A particle in a floor plan of five rectangles

A B ·
C D E

The columns are 2, 2 and 3 wide, and the rows, from the top, 1 and 1 high. Bound the lowest eigenvalue λ of the continuum −∇² in the lettered region, with ψ = 0 on its walls. Where is the coarse lower bound's slack?

Bounds are rounded outwards (lower ones down, upper ones up). Gaps come from the printed bounds.

Enlarging the region lowers λ, so the enclosing 7×2 box gives λ ≥ π²(1/49 + 1/4) ≥ 2.668. Rounding it into a disc of the same area 11 also lowers it (Faber–Krahn), so λ ≥ 2.4048²π/11 ≥ 1.651. Along a wall-to-wall chord of length ℓ, the kinetic energy is at least π²/ℓ² per unit probability. Summed over the axis-parallel chords through a point, 1/ℓ² is 1/49 + 1/4 = 53/196 in C and D; 1/16 + 1/4 = 5/16 in A and B; 1/49 + 1 = 50/49 in E. So λ ≥ 53π²/196 ≥ 2.668.

The inscribed 4×2 rectangle ABCD gives λ ≤ 5π²/16 ≤ 3.085. A better trial state mixes the normalized ground states of two rectangles, each extended by zero: u₁ on ABCD (4×2, level 3.085) and u₂ on CDE (7×1, level 10.08). Where they overlap, (∫uᵢuⱼ, ∫∇uᵢ·∇uⱼ) is (0.418, 1.12) for u₁u₂. These are rounded to the safe side, and ψ = 50u₁ + u₂ has ∫ψ² ≥ 2542.8 and ∫|∇ψ|² ≤ 7834.58, so λ ≤ 3.082.

Hersch's method gives each shared edge its own number p, and adds p∫ψ² over that edge to the energy on one side and −p∫ψ² on the other, which changes nothing in total. Each rectangle then separates into intervals with these Robin coefficients at their ends (∞ at walls), and λ is at least the lowest rectangle's level. The table gives each interval's two coefficients and its ground state, with rounded constants and coordinates measured within the rectangle, and adds up the exact levels, each rounded down.

rectangle | x ends: ground state | y ends: ground state | level ≥
A | (∞, −0.08): sin(0.731x) | (0.02, ∞): sin(1.58(1−y)) | 0.534 + 2.507 = 3.041
B | (0.08, ∞): sin(0.833(2−x)) | (−0.06, ∞): sin(1.53(1−y)) | 0.694 + 2.345 = 3.039
C | (∞, −0.01): sin(0.779x) | (∞, −0.02): sin(1.56y) | 0.606 + 2.427 = 3.033
D | (0.01, 2.61): sin(0.668(2−x) + 0.25) | (∞, 0.06): sin(1.61y) | 0.445 + 2.585 = 3.030
E | (−2.61, ∞): sinh(2.61(3−x)) | (∞, ∞): sin(πy) | −6.813 + 9.869 = 3.056

Hence λ ≥ 3.030, set by D. Subdividing tightens this. Each row below uses the optimal p on its grid for the lower bound, and Rayleigh–Ritz with piecewise biquadratic functions for the upper one. Graded parts grow as 1:3:5:… from both ends.

parts per side | numbers p | functions | lower | upper | gap/upper | time
1 | 5 | 11 | 3.036 | 3.089 | 1.7% | 6 ms
2 equal | 30 | 61 | 3.043 | 3.062 | 0.62% | 10 ms
4 equal | 140 | 281 | 3.0497 | 3.0582 | 0.28% | 20 ms
8 equal | 600 | 1201 | 3.0532 | 3.0572 | 0.13% | 60 ms
8 graded | 600 | 1201 | 3.0551 | 3.0568 | 0.056% | 60 ms
16 graded | 2480 | 4961 | 3.05619 | 3.05668 | 0.016% | 0.3 s

The certificate's 3.030 closes 93% of the gap between the chords' 2.668 and the upper bound 3.05668.

With undivided rectangles, the best p makes all 5 levels equal, and their Lagrange multipliers act as probabilities. On the best trial state the 5 inequalities have a total slack of 3.05668 − 3.036 ≈ 0.021. The shares, uncertified, are:

rectangle | multiplier | trial probability | slack
D | 27.6% | 26.5% | 80.3%
B | 26.2% | 25.7% | 10.3%
C | 22.8% | 23.9% | 0.2%
A | 23.1% | 23.8% | 1.5%
E | 0.3% | 0.1% | 7.7%